A moment hierarchy for spins 1/2 on a 27-site fragment of the simple cubic lattice

All 27 sites have spin s = 1/2. H = Σ J Sᵢ·Sⱼ over 54 bonds:
J = 1 on 1–2, 1–4, 1–10, 2–3, 2–5, 2–11, 3–6, 3–12, 4–5, 4–7, 4–13, 5–6, 5–8, 5–14, 6–9, 6–15, 7–8, 7–16, 8–9, 8–17, 9–18, 10–11, 10–13, 10–19, 11–12, 11–14, 11–20, 12–15, 12–21, 13–14, 13–16, 13–22, 14–15, 14–17, 14–23, 15–18, 15–24, 16–17, 16–25, 17–18, 17–26, 18–27, 19–20, 19–22, 20–21, 20–23, 21–24, 22–23, 22–25, 23–24, 23–26, 24–27, 25–26, 26–27
It has 1.3×10⁸ states and 48 site symmetries. Enclose its ground-state energy E₀.

Bounds are rounded outwards (lower ones down, upper ones up). Gaps and percentages come from the printed bounds.

Luttinger–Tisza. As a matrix, J + diag(μ) ⪰ 0 for μ = 3 on {1,3,7,9,19,21,25,27}, 4 on {2,4,6,8,10,12,16,18,20,22,24,26}, 5 on {5,11,13,15,17,23} and 6 on {14}. Then H + ½Σ μSᵢ² is a sum of squares, and E₀ ≥ −½Σ μ s(s+1) = −½(8×3×0.75 + 12×4×0.75 + 6×5×0.75 + 6×0.75) ≥ −40.500. With s² instead, unentangled states have ⟨H⟩ ≥ −13.500.

Or split H into solvable pieces and their symmetry images, and add up the minima. S(A) sums the spins on the sites A:
  S₁₄·S(5,11,13,15,17,23) ≥ −(1/2)×(3 + 1) = −2
  S₂·S(1,3,5,11) ≥ −(1/2)×(2 + 1) = −1.5 [12 images]
So E₀ ≥ −2 − 12×1.5 = −20. Luttinger–Tisza's optimum would make S₁₄·S(5,11,13,15,17,23) ≈ −4.5, below its minimum.

Singlets on 2–3, 4–7, 5–8, 6–9, 10–19, 11–20, 12–21, 13–22, 14–23, 15–24, 16–25, 17–26, 18–27 give E₀ ≤ −13×0.75 = −9.75.

Matrix-product states of spin 1/2 keeping 10, 30, 100 and 300 multiplets (30 s) certify E₀ ≤ −17.772, −18.215, −18.346 and −18.362. From below, minimize ⟨H⟩ over moments that obey ⟨O†O⟩ ≥ 0 for O in a growing span of operators, and two commutator conditions that any ground state meets. Quadratics are Sᵢ·Sⱼ, Sᵢ×Sⱼ and the symmetric traceless tensors SᵢᵃSⱼᵇ. Gaps are relative to the best trial energy, −18.362:
  the identity and the 27 spins, which is Luttinger–Tisza with the best μ (20 moments, <0.1 s): E₀ ≥ −40.500, gap 121%
  + quadratics on the 54 bonds (129 moments, 0.2 s): E₀ ≥ −19.157, gap 4.3%
  + quadratics on 153 pairs within distance 2 (674 moments, 1 s): E₀ ≥ −18.835, gap 2.6%
  + quadratics on all 351 pairs (1319 moments, 11 s): E₀ ≥ −18.698, gap 1.8%
  + ⟨[H, Sᵢ·Sⱼ×Sₖ]⟩ = 0 (1319 moments, 8 s): E₀ ≥ −18.681, gap 1.7%
  + ⟨[O†, [H, O]]⟩ ≥ 0 (1319 moments, 29 s): E₀ ≥ −18.579, gap 1.2%
  + Sᵢ(Sⱼ·Sₖ) and Sᵢ·Sⱼ×Sₖ on connected sites (4510 moments, 97 s): E₀ ≥ −18.439, gap 0.42%
So −0.6830 ≤ E₀/27 ≤ −0.6800. Entanglement gains at least −13.5 + 18.362 = 4.862, and the enclosure's width, 0.077, is 1.6% of that.

The quadratics gain 21.802 in reaching −18.698. That bound falls to −18.725 (under 1% of the gain lost) without Sᵢ·Sⱼ, falls to −18.725 (under 1% of the gain lost) without Sᵢ×Sⱼ and falls to −18.705 (under 1% of the gain lost) without the tensors.

Uncertified mean ⟨Sᵢ·Sⱼ⟩ in the last relaxation (trial state in brackets), for 210 of the 351 pairs:
  distance 1: −0.370 (−0.368) on 24 pairs like 1–2, −0.323 (−0.321) on 24 pairs like 2–5, −0.302 (−0.301) on 6 pairs like 5–14
  distance 2: 0.195 (0.196) on 12 pairs like 1–3, 0.214 (0.214) on 24 pairs like 1–5, 0.207 (0.207) on 24 pairs like 2–4, 0.178 (0.179) on 12 pairs like 2–8
  distance 3: −0.180 (−0.182) on 48 pairs like 1–6
  distance 4: 0.162 (0.165) on 12 pairs like 1–9
  distance 5: −0.153 (−0.159) on 24 pairs like 1–18
The pieces' gap of 8.9% arises as the trial state's unrounded correlations give S₁₄·S(5,11,13,15,17,23) ≈ −1.81 against −2 and S₂·S(1,3,5,11) ≈ −1.38 against −1.5.

With ⟨H⟩ at most the trial energy, quadratics and commutators certify that in any ground state ⟨Sᵢ·Sⱼ⟩, averaged over the 6 pairs like 5–14, is in [−0.317, −0.257], below the unentangled limit −0.25. Likewise S(S+1) ≤ 2.4, so the total spin is 1/2. As no loop is frustrated, Lieb–Mattis agrees.